The hyperfine ground state of an organic radical with 17 nuclei

A spin 1/2, S₁, has H = Σ A S₁·I (model values, MHz) with 1 × ¹³C (I = 1/2, A = 40), 9 × ¹⁹F (I = 1/2, A = 12), 2 × ¹H (I = 1/2, A = 8), 4 × ¹H (I = 1/2, A = 3) and 1 × ¹⁹F (I = 1/2, A = 1). Bound the lowest energy E₀.

Bounds are rounded outwards (lower ones down, upper ones up), term by term in the sums for δ. Errors come from the printed bounds.

E₀ is at least the sum of the minima of H's parts, and for spins a ≤ b a dot product lies between −a(b+1) and ab. Nucleus by nucleus, E₀ ≥ −40×(1/2)×(1/2 + 1) − 9×12×(1/2)×(1/2 + 1) − 2×8×(1/2)×(1/2 + 1) − 4×3×(1/2)×(1/2 + 1) − 1×(1/2)×(1/2 + 1) = −132.75.

Call the groups' total spins S₂ to S₆. A star of bonds has no sign problem, so by Perron–Frobenius the ground state has each at its largest size, K = 1/2 for S₂, 9×1/2 = 9/2 for S₃, 2×1/2 = 1 for S₄, 4×1/2 = 2 for S₅ and 1/2 for S₆. Lieb–Mattis gives its total spin, S = |1/2 + 9/2 + 1 + 2 + 1/2 − 1/2| = 8. The collinear state gives E₀ ≤ −(1/2)×(40×1/2 + 12×9/2 + 8×1 + 3×2 + 1×1/2) = −44.25, and group by group E₀ ≥ −40×(1/2)×(1/2 + 1) − 12×(1/2)×(9/2 + 1) − 8×(1/2)×(1 + 1) − 3×(1/2)×(2 + 1) − 1×(1/2)×(1/2 + 1) = −76.25.

Slice the couplings into nested layers, each with one coupling to a sum of spins S(…):
  28 S₁·S₂ ≥ −28×(1/2)×(1/2 + 1) = −21
  4 S₁·S(2,3) ≥ −4×(1/2)×(5 + 1) = −12
  5 S₁·S(2,3,4) ≥ −5×(1/2)×(6 + 1) = −17.5
  2 S₁·S(2,3,4,5) ≥ −2×(1/2)×(8 + 1) = −9
  S₁·S(2…6) ≥ −1×(1/2)×(17/2 + 1) = −4.75
So E₀ ≥ −64.25.

For spin 1/2 and A > 0 the ground state has every group up and the central spin down, mixed with single flip-flops. Its energy is −ΣAK/2 − δ, where the secular equation reads δ = Σ A²K/(2ΣAK + 2δ − A). Here 2ΣAK = 177 and A²K = 40²×1/2 = 800, 12²×9/2 = 648, 8²×1 = 64, 3²×2 = 18, 1²×1/2 = 0.5. The right side falls with δ, so upper and lower bounds alternate, starting from half the largest A:
  δ ≤ 20 gives δ ≥ 800/177 + 648/205 + 64/209 + 18/214 + 0.5/216 ≥ 4.519 + 3.16 + 0.306 + 0.084 + 0.002 = 8.071
  δ ≥ 8.071 gives δ ≤ 800/153.142 + 648/181.142 + 64/185.142 + 18/190.142 + 0.5/192.142 ≤ 5.224 + 3.578 + 0.346 + 0.095 + 0.003 = 9.246
  δ ≤ 9.246 gives δ ≥ 800/155.492 + 648/183.492 + 64/187.492 + 18/192.492 + 0.5/194.492 ≥ 5.1449 + 3.5314 + 0.3413 + 0.0935 + 0.0025 = 9.1136
  δ ≥ 9.1136 gives δ ≤ 800/155.2272 + 648/183.2272 + 64/187.2272 + 18/192.2272 + 0.5/194.2272 ≤ 5.1538 + 3.5366 + 0.3419 + 0.0937 + 0.0026 = 9.1286
So E₀ ≥ −(177/4 + 9.1286) = −53.3786, and E₀ ≤ −53.3636.

From above, couple spins of sizes a and b to c (a ⊗ b → c), step by step. In a coupled state Sᵢ acts as gᵢS(X) (projection theorem), with g = 1 at first. Joining X to Y adds the energy G times the product S(X)·S(Y), where G = Σ A gᵢgⱼ over the bonds between them:
  Align S(2,3,4) to 6: g = 1/12 for spin 1/2, 1/6 for spin 1 and 3/4 for spin 9/2.
  Align S(5,6) to 5/2: g = 1/5 for spin 1/2 and 4/5 for spin 2.
  S₁ with S(2,3,4), 1/2 ⊗ 6 → 11/2: product (35.75 − 0.75 − 42)/2 = −3.5, G = 40×(1/12) + 12×(3/4) + 8×(1/6) = 41/3, energy −287/6; g scales by (0.75 − 3.5)/35.75 = −1/13 and 14/13.
  S(1,2,3,4) with S(5,6), 11/2 ⊗ 5/2 → 8: product (72 − 35.75 − 8.75)/2 = 13.75, G = 3×(−1/13)×(4/5) + 1×(−1/13)×(1/5) = −0.2, energy −2.75.
So E₀ ≤ −287/6 − 2.75 = −607/12, with S = 8.

Diagonalizing 6 states certifies −53.3770 ≤ E₀ ≤ −53.3769 MHz. Measured from the upper end, and relative to the 9.1269 that it gains below the collinear state, the errors are 870% for nuclei, 251% for groups, 119% for layers, 0.019% for δ's lower bound on E₀ and 31% for the coupled state. At total Sᶻ = 8, ⟨Sᶻ⟩ ≈ −0.401 for S₁, 0.440 for S₂, 4.465 for S₃, 0.997 for S₄, 1.999 for S₅ and 0.500 for S₆.